Two-dimensional CN¹²⁺ at a bond length of 0.3: a moment bootstrap for the energy, and which identities to add

An electron moves in the xz plane around two fixed nuclei on the z axis: A, of charge 7, at z = −0.15, and B, of charge 6, at z = 0.15. Its distances are a from A and b from B. E is the ground-state energy. In atomic units, without the constant Coulomb energy between A and B,
  H = −∇²/2 + V, with V = −7/a − 6/b.
A large variational calculation gives E ≈ −119.5392 (computed), and the continuum starts at 0. The task is to prove a lower bound without a basis set.

Use the elliptic coordinates λ = 10(a + b)/3 and μ = 10(a − b)/3, and let p = λ² − μ², so that λ ≥ 1, −1 ≤ μ ≤ 1 and V = 20μ/(3p) − 260λ/(3p). The lowest state is unique and has no nodes, so it is a function of λ and μ. With Δ = ∇²,
  |∇λ|² = 400(λ² − 1)/(9p), |∇μ|² = 400(1 − μ²)/(9p), ∇λ·∇μ = 0, Δλ = 400λ/(9p), Δμ = −400μ/(9p).

Let ψ be the lowest state, ⟨X⟩ the mean of X with weight |ψ|², and g = ∇ ln ψ. For any function f, ⟨f(H − E)⟩ = 0, which after integrating by parts reads
  ⟨f|g|²/2 + f(V − E) − Δf/4⟩ = 0.
For any vector field Y, integrating by parts gives
  ⟨Y·g + div Y/2⟩ = 0,
where div(h∇v) = ∇h·∇v + hΔv. Here Y and ∇f must stay bounded near the charges, have no jumps, and grow at most like a power, so that no boundary term is left. The bootstrap keeps a few of these identities, forgets that they come from a wave function, and allows any probability distribution of the configuration and of g that satisfies them. The bound is the lowest energy of any allowed distribution. An identity that this distribution already satisfies can't improve it alone. One that it violates may not either, if other distributions tie with it. To prove a bound, add the identities with multipliers, so that f and Y become sums. Completing the square in g gives
  ⟨f(V − E) − Δf/4 + div Y/2 − |Y|²/(2f)⟩ ≤ 0, provided that f ≥ 0.
So if the function in these brackets is nowhere negative with E₀ in place of E, then (E − E₀)⟨f⟩ ≥ 0, and E ≥ E₀. “Proved” means that this was verified rigorously for all configurations by Bernstein subdivision. Proved bounds are rounded down, and the gaps and their percentages come from the bounds and E as printed. Limits are for ε → 0⁺, and a vanishing probability can still add to a mean that is large there. The distributions are rounded, so they meet even the kept identities only to within about 3% of their terms.

Each round scans a list of 28 simple identities for single additions, taking each f with its matching Y. It also looks for groups, by adding all the identities up to some degree and, if they gain, dropping the least useful in turn. It sets aside additions that gain too little, are numerically doubtful, or would bring more than 6 new identities or 17 in all. Of the rest it keeps the one with the largest estimate of ln(old gap/new gap)/(n + 1), even if another has a better bound. Here n is the number of identities added, and the gap is to the computed E. Any other additions shown are picked afterwards, and only if their bounds are worse and don't nearly tie. The tests on the distributions also come afterwards, and play no part in the choice.

Start with (1) and (2):
  (1) f = 1: ⟨|g|²⟩/2 + 20⟨μ/p⟩/3 − 260⟨λ/p⟩/3 − E = 0.
  (2) Y = ∇λ: ⟨∇λ·g⟩ + 200⟨λ/p⟩/9 = 0.
With f = 1 and Y = 4.2∇λ, E ≥ −400 is proved, which leaves a gap of 280 to the computed E.
The allowed distribution with the lowest energy is about this one (computed), which no wave function has:
  probability 1 at λ = 1/ε + 1, μ = 0 (far away, in the midplane), with g = −4.2∇λ
  probability 17ε at λ = 1, μ = ε − 1 (at A), with g = −4.2∇λ

Round 1. Some of the candidate identities, tested on this distribution with E = −400:
  (3) Y = μ∇μ: ⟨μ∇μ·g⟩ + 200⟨1/p⟩/9 − 400⟨μ²/p⟩/9 = 0.
    Here the left side is 0 + 189 − 378 ≈ −189.
  (4) f = μ: ⟨μ|g|²⟩/2 + 100⟨μ/p⟩/9 − 260⟨λμ/p⟩/3 + 20⟨μ²/p⟩/3 − E⟨μ⟩ = 0.
    Here the left side is 0 − 94 + 737 + 57 + 0 ≈ 700.
  (5) Y = μ∇λ: ⟨μ∇λ·g⟩ + 200⟨λμ/p⟩/9 = 0.
    Here the left side is 0 − 189 ≈ −189.
Adding identities to those kept so far would give (computed):
  (3): E ≥ −139
  (4) and (5): E ≥ −363
Keep (3). With f = 1 and Y = 2.36∇λ − 2μ∇μ, E ≥ −139.5 is proved, which leaves a gap of 20.
The allowed distribution with the lowest energy is about this one (computed), which no wave function has:
  probability 1 at λ = 1.111, μ = −0.9 (0.032 from A), with g = −2.36∇λ − 1.8∇μ

Round 2. Some of the candidate identities, tested on this distribution with E = −139.5:
  (6) Y = ∇μ: ⟨∇μ·g⟩ − 200⟨μ/p⟩/9 = 0.
    Here the left side is −35.8 + 47.1 ≈ 11.3.
  (4) as above.
    Here the left side is −91 − 24 + 204 + 13 − 126 ≈ −24.
  (5) as above.
    Here the left side is 52.1 − 52.4 ≈ −0.3.
  (7) Y = μ³∇μ: ⟨μ³∇μ·g⟩ + 200⟨μ²/p⟩/3 − 800⟨μ⁴/p⟩/9 = 0.
    Here the left side is 26 + 127 − 137 ≈ 16.
Adding identities to those kept so far would give (computed):
  (6): E ≥ −135.4
  (4) and (5): E ≥ −136.2
  (7): E ≥ −128.3
Keep (7). With f = 1 and Y = 2.24∇λ + (0.9μ³ − 2.87μ)∇μ, E ≥ −128.6 is proved, which leaves a gap of 9.1.
The allowed distribution with the lowest energy is about this one (computed), which no wave function has:
  probability 0.72 at λ = 1.115, μ = −0.74 (0.056 from A), with g = −2.24∇λ − 1.76∇μ
  probability 0.28 at λ = 1.12, μ = −1 (on the axis, 0.018 from A), with g = −2.24∇λ − 1.97∇μ

Round 3. Some of the candidate identities, tested on this distribution with E = −128.6:
  (6) as above.
    Here the left side is −36.6 + 41.5 ≈ 4.9.
  (5) as above.
    Here the left side is 46.4 − 46.4 ≈ 0.0.
  (8) Y = λ∇μ: ⟨λ∇μ·g⟩ − 200⟨λμ/p⟩/9 = 0.
    Here the left side is −40.8 + 46.4 ≈ 5.6.
  (4) as above.
    Here the left side is −76 − 21 + 181 + 11 − 105 ≈ −10.
Adding identities to those kept so far would give (computed):
  (6): E ≥ −126.8
  (8): E ≥ −127.7
  (5): no gain (meaning under about 1% of what is left to gain)
  (4), (5) and (6): E ≥ −123.5
Keep (4), (5) and (6). Leaving one of them out would give, for example (computed):
  (5) and (6) alone: E ≥ −126.8
  (4) and (6) alone: E ≥ −126.8
With f = 1 − 0.34μ and Y = (2.19 − 0.74μ)∇λ + (0.7 − 2.35μ + 0.51μ³)∇μ, E ≥ −123.6 is proved, which leaves a gap of 4.1.
The allowed distribution with the lowest energy is about this one (computed), which no wave function has:
  probability 0.61 at λ = 1.12, μ = −0.7 (0.063 from A), with g = −2.19∇λ − 1.75∇μ
  probability 0.24 at λ = 1.12, μ = −1 (on the axis, 0.018 from A), with g = −2.19∇λ − 1.9∇μ
  probability 0.15 at λ = 1.12, μ = 0.9 (0.033 from B), with g = −2.2∇λ + 1.5∇μ

Round 4. Some of the candidate identities, tested on this distribution with E = −123.6:
  (9) Y = μ³∇λ: ⟨μ³∇λ·g⟩ + 200⟨λμ³/p⟩/9 = 0.
    Here the left side is 24.0 − 24.2 ≈ −0.2.
  (10) f = μ³: ⟨μ³|g|²⟩/2 − 200⟨μ/p⟩/3 + 100⟨μ³/p⟩ − 260⟨λμ³/p⟩/3 + 20⟨μ⁴/p⟩/3 − E⟨μ³⟩ = 0.
    Here the left side is −33.4 + 79.9 − 97.1 + 94.3 + 9.0 − 42.0 ≈ 10.7.
  (11) f = λ: ⟨λ|g|²⟩/2 − 100⟨λ/p⟩/9 − 260⟨λ²/p⟩/3 + 20⟨λμ/p⟩/3 − E⟨λ⟩ = 0.
    Here the left side is 98 − 26 − 226 − 9 + 138 ≈ −25.
  (12) Y = λ∇λ: ⟨λ∇λ·g⟩ + 400⟨λ²/p⟩/9 − 200⟨1/p⟩/9 = 0.
    Here the left side is −58 + 116 − 46 ≈ 12.
  (13) Y = μ²∇λ: ⟨μ²∇λ·g⟩ + 200⟨λμ²/p⟩/9 = 0.
    Here the left side is −39.8 + 40.0 ≈ 0.2.
  (14) Y = μ²∇μ: ⟨μ²∇μ·g⟩ + 400⟨μ/p⟩/9 − 200⟨μ³/p⟩/3 = 0.
    Here the left side is −12.0 − 53.3 + 64.7 ≈ −0.6.
  (8) as above.
    Here the left side is −30.7 + 29.8 ≈ −0.9.
Adding identities to those kept so far would give (computed):
  (9) and (10): E ≥ −121.5
  (11) and (12): no gain
  (13): no gain
  (14): no gain
  (8): no gain
Keep (9) and (10). Leaving one of them out would give, for example (computed):
  (9) alone: no gain
  (10) alone: E ≥ −123.3
With f = 1 − 0.52μ + 0.37μ³ and Y = (2.165 − 1.12μ + 0.8μ³)∇λ + (0.857 − 2.62μ + 0.83μ³)∇μ, E ≥ −121.54 is proved, which leaves a gap of 2.0.
One more round was tried, but did not end in a better proved bound.

With 9 identities, the gap is 0.71% of the first one, and 1.7% of the binding energy.